Ground-state phase diagram of the hard-core lattice gas on the star lattice

The infinite star lattice has sites (0,−5), (−5,0), (5,0), (3,1), (1,3), (0,5), repeated with periods (4,4) and (−4,8), with metric R² = x² + xy + y². Each site has an occupation n = 0 or 1, and H = Σ V nᵢnⱼ − Σ μ nᵢ, counting each pair once, with couplings labelled by symmetry class. No two particles may form a pair of class 1.

class | R² | example | pairs per site
1 | 3 | (5,0) to (3,1) | 1
2 | 4 | (3,1) to (1,3) | 1/2
3 | 13 | (5,0) to (1,3) | 2
4 | 25 | (5,0) to (0,5) | 1

Bound the ground-state energy per site, E₀, for all real V₂, V₃, V₄ and μ.

With spatial averages θ = ⟨n⟩ and P = ⟨nᵢnⱼ⟩, the energy per site is E = −μθ + (1/2)V₂P₂ + 2V₃P₃ + V₄P₄. An inequality that holds in every state of a small cluster can be averaged over all the cluster's symmetry images. That makes it a linear constraint on these moments in any configuration, periodic or not. Below, a, b, c, … are the values on a cluster's sites, in order, and brackets give the classes of their pairs.

On the triangle a (5,0), b (3,1), c (0,5) [ab excluded; bc in class 3; ac in 4], the integer N = a+b−c has ⟨N⟩ = θ and ⟨N²⟩ = 3θ − 2P₃ − 2P₄, so N(N−1) ≥ 0 gives L₁ = θ − P₃ − P₄ ≥ 0.
On the 4-site cluster a (4,−1), b (5,0), c (3,1), d (1,3) [ab, ac, bc excluded; cd in 2; ad, bd in 3], N = a+b+c−d has ⟨N⟩ = 2θ and ⟨N²⟩ = 4θ − 2P₂ − 4P₃, so N(N−1) ≥ 0 gives L₂ = θ − P₂ − 2P₃ ≥ 0.
On the sites of L₂, N = a+b+c+d has ⟨N⟩ = 4θ and ⟨N²⟩ = 4θ + 2P₂ + 4P₃, so (N−1)(N−2) ≥ 0 gives L₃ = 1 − 4θ + P₂ + 2P₃ ≥ 0.
On a (0,−5), b (5,−5), c (1,−4), d (3,−4), e (−1,−3), f (−3,−1), g (−5,0), k (5,0), l (−4,1), m (3,1), o (−4,3), p (1,3), r (−5,5), s (0,5), add these lines, whose means follow the arrows:
  −3(a + c + e + f + g + l) → −18θ
  3ef + cd + lo + mp → 6P₂
  3(af + cf + eg + el) + ad + bc + go + kp + lr + ms → 18P₃
  2(ag + cl) + ab + gr + ks − (bk + dm + op + rs) → 3P₄
  2(al + cg) − (bm + dk + os + pr) → 0, in a further class 6, with R² = 28
Over 1,296 allowed states the least sum is −4, so L₄ = 4 − 18θ + 6P₂ + 18P₃ + 3P₄ ≥ 0.

These, with the obvious P₂ ≥ 0, P₃ ≥ 0 and P₄ ≥ 0, enclose a polytope with 9 vertices. As E is linear, its least value at a vertex bounds E₀ from below.

vertex | k with Lₖ = 0 | θ | P₂ | P₃ | P₄ | E
I | 2, 3, 4 | 1/3 | 1/3 | 0 | 0 | (V₂ − 2μ)/6
II | 1, 2, 3 | 1/3 | 0 | 1/6 | 1/6 | (2V₃ + V₄ − 2μ)/6
III | 1, 2 | 0 | 0 | 0 | 0 | 0
IV | 2, 3 | 1/3 | 0 | 1/6 | 0 | (V₃ − μ)/3
V | 1, 2, 3 | 1/3 | 1/3 | 0 | 1/3 | (V₂ + 2V₄ − 2μ)/6
VI | 4 | 2/9 | 0 | 0 | 0 | −2μ/9
VII | 1, 3 | 1/4 | 0 | 0 | 1/4 | (V₄ − μ)/4
VIII | 3, 4 | 1/4 | 0 | 0 | 1/6 | (2V₄ − 3μ)/12
IX | 3, 4 | 5/18 | 0 | 1/18 | 0 | (2V₃ − 5μ)/18

Periodic structures realize these:
I: particles only where y ≡ 0 mod 2 (6-site cell).
II: particles only where x + y ≡ 1 mod 4 (6-site cell).
III: the empty lattice.
IV: particles only where 5x + y ≡ 4, 8, 11, 19 mod 24 (12-site cell).
V: particles only where x ≡ 0, 5, 7 mod 12 (18-site cell).
VI: particles only where 7x + 2y ≡ 1, 17 mod 18 (18-site cell).
VII: particles only at (−1,−3), (4,−3), (7,0), (−4,3), (1,3), (1,8), with periods (8,8), (−8,16) (24-site cell).
VIII: particles only where 4x − y ≡ 1, 5, 19, 23, 28, 44 mod 48 (24-site cell).
IX: particles only where 7x + y ≡ 1, 2, 10, 18, 19 mod 24 (36-site cell).

As all 9 are realized, the bound is always exact. A realized vertex is a ground state wherever no adjacent vertex (in brackets) is lower, for example:
VII: 4V₃ ≥ V₄ + μ (II), μ ≥ V₄ (III), 2V₂ + V₄ ≥ μ (V), V₄ ≤ 0 (VIII).
VIII: 2V₂ ≥ 2V₄ + μ (I), μ ≥ 6V₄ (VI), V₄ ≥ 0 (VII), 4V₃ ≥ 6V₄ + μ (IX).
IX: 3V₂ ≥ 2V₃ + μ (I), 4V₃ ≥ μ (IV), μ ≥ 2V₃ (VI), 6V₄ + μ ≥ 4V₃ (VIII).

The last table starts from the box in which each moment has its own range, and admits the Lₖ by cluster size. It counts the region's vertices and those that a structure realizes. The searches whose results were kept took 0.2 s, with candidate clusters and inequalities already listed.

inequalities | vertices | realized | relative volume
none | 16 | 1 | 2320
up to 3 sites | 8 | 1 | 387
up to 4 sites | 7 | 6 | 1.01
up to 14 sites | 9 | 9 | 1.00